Local-energy lower bounds in the S sector of (K⁻, μ⁻, μ⁺)

Particle 1 is a kaon of mass 4.672, 2 is a muon of mass 1, and 3 is an antimuon of mass 1, idealized as nonrelativistic point charges in continuous space. With ħ, e and the muon's mass set to 1,
H = p₁²/9.344 + p₂²/2 + p₃²/2 − 1/r₁ − 1/r₂ + 1/r₁₂,
where r₁ and r₂ are measured from particle 3 and p₃ = −p₁ − p₂.
The S sector has L = 0 and even parity. Its continuum starts at E∞ = −0.41184767…, the 1s energy of (K⁻, μ⁺), whose reduced mass is about 0.8237. Bound the bottom E₁ of its spectrum from below without knowing any higher level, with gaps relative to |E∞|.

Bounds are rounded outwards (lower ones down, upper ones up). Gaps come from the printed numbers, as does the final percentage, which is rounded up.

Barta's inequality. Take φ = exp(−S), which needn't be normalizable. Writing ψ = φf gives ⟨H⟩ = ∫ |φ|² Σᵢ|∇ᵢf|²/(2mᵢ) + ⟨Hφ/φ⟩, so E₁ is at least the infimum of the local energy Hφ/φ = V + Σᵢ(ΔᵢS − |∇ᵢS|²)/(2mᵢ). The poles of the potential V cancel if S's slope in each distance is exactly that pair's reduced mass times its attraction, here (584/709) × 1, 0.5 × 1 and −(584/709) × 1. That gives S₀ ≈ 0.823695r₁ + 0.5r₂ − 0.823695r₁₂ and, with θᵢ the angle at particle i,
Hφ/φ ≈ −1.074 + 0.145 cos θ₁ + 0.412 cos θ₂ − 0.412 cos θ₃.
This is least on a straight line, since a stationary triangle would need all three cosines' coefficients to share a strict sign. With particle 1, 2 or 3 in the middle it is −1.219, −1.753 or −0.105, so E₁ ≥ −1.76. Dropping the repulsion and p₃² gives −2.836, which is worse. From above, 126 Hylleraas terms reach only −0.411787, so the bound is E₁ ≤ E∞ ≤ −0.411847.

Cubic corrections. Take S = S₀ + P/(ℓ² + r₁² + r₂²) with ℓ = 3, where the cubic P leaves those slopes unchanged wherever two particles meet. Hφ/φ is concave in P, so the best P solves a convex problem. Its terms were dropped one at a time, always the one least missed on a sample of triangles. The table admits them in the reverse order, and gives the best bound so far:
term added | E₁ ≥ | gap/|E∞|
r₁₂² | −1.76 | 3.3
r₁(r₂² − r₁₂²) | −1.302 | 2.2
r₂³ | −1.246 | 2.0
r₂(r₁² − r₁₂²) | −1.17 | 1.8
[r₁r₂(r₁ + r₂ − r₁₂) + r₁₂(r₁² + r₂²)/2] | −1.169 | 1.8
r₁₂³ | −1.138 | 1.8
r₁³ | −0.873 | 1.1
r₁₂(r₁² − r₂²) | −0.859 | 1.1
r₁² | −0.81 | 0.97
r₂² | −0.807 | 0.96
With all the terms, ℓ = 1 gives −0.956, ℓ = 8 gives −1.023 and ℓ = 20 gives −1.395.

Certificates. Clearing denominators turns Hφ/φ − E into a polynomial of degree 11, and its Bernstein coefficients are checked to be nonnegative on boxes of size and shape that cover all triangles, however large. With P's coefficients rounded, which can cost a little,
P = 1.3r₁₂² − 0.37r₁(r₂² − r₁₂²) proves E₁ ≥ −1.317;
P = 2.3r₁₂² − 0.717r₁³ − 0.682r₂³ − 0.765r₁₂³ − 1.1r₁(r₂² − r₁₂²) − 1.02r₂(r₁² − r₁₂²) + 1.22[r₁r₂(r₁ + r₂ − r₁₂) + r₁₂(r₁² + r₂²)/2] proves E₁ ≥ −0.879;
P = 1.52r₁² + 2.1r₁₂² − 0.661r₁³ − 0.714r₂³ − 0.67r₁₂³ − 1.1r₁(r₂² − r₁₂²) − 0.84r₂(r₁² − r₁₂²) − 0.323r₁₂(r₁² − r₂²) + 1.15[r₁r₂(r₁ + r₂ − r₁₂) + r₁₂(r₁² + r₂²)/2] proves E₁ ≥ −0.814. On a few triangles, the local energy of S₀ compares as follows with that for the last P, whose three parts use the unrounded slopes:
r₁, r₂, r₁₂ | Hφ/φ for S₀ | S's three slopes | V | terms linear in S | quadratic term | Hφ/φ
1, 2, 1 | −1.22 | 0.935, 0.124, −0.160 | −0.50 | 1.16 | −0.69 | −0.03
1, 2, 2 | −0.78 | 0.925, 0.244, 0.107 | −1.00 | 1.24 | −0.67 | −0.43
1, 2, 3 | −0.10 | 1.05, 0.448, 0.0859 | −1.17 | 1.65 | −0.47 | 0.01
1, 5, 6 | −0.10 | 0.985, 0.0745, 0.130 | −1.03 | 1.21 | −0.57 | −0.39
2, 1, 1 | −1.75 | 0.740, 0.418, −0.261 | −0.50 | 0.92 | −0.93 | −0.51
2, 3, 4 | −0.51 | 0.780, 0.122, 0.294 | −0.58 | 0.26 | −0.48 | −0.80
2, 10, 10 | −0.70 | 0.822, −0.158, 0.245 | −0.50 | 0.41 | −0.43 | −0.52
5, 2, 4 | −1.34 | 0.121, 0.450, 0.241 | −0.4500 | 0.4660 | −0.2545 | −0.2385

What holds the cubic bound down at ℓ = 3. The dual optimum (uncertified) is a distribution over the triangles where Hφ/φ is least. Each row merges nearby triangles and shows the heaviest:
weight | r₁, r₂, r₁₂
45% | 2.26, 3.07, 4.36
19% | 0.977, 0.977, ≈ 0 (flat)
18% | infinitely large, as 1.00 : 1.00 : ≈ 0 (flat)
11% | ≈ 0, 3.06, 3.06 (flat)
6% | infinitely large, as 1.00 : ≈ 0 : 1.00 (flat)
1% | 2.18, ≈ 0, 2.18 (flat)
< 1% | all others

Higher degrees. Take S = S₀ + P/(ℓ² + r₁² + r₂²)ⁿ, with P of degree 2n + 1 and ℓ from a coarse scan:
n | coefficients | ℓ | E₁ ≥ | gap/|E∞| | seconds
1 | 10 | 3 | −0.807 | 0.96 | 0.6
2 | 40 | 3 | −0.4421 | 0.073 | 7
3 | 98 | 3 | −0.412323 | 0.0012 | 80
So −0.412323 ≤ E₁ ≤ −0.411847. That doesn't decide whether the μ⁻ binds, but any binding is under 0.12% of |E∞|.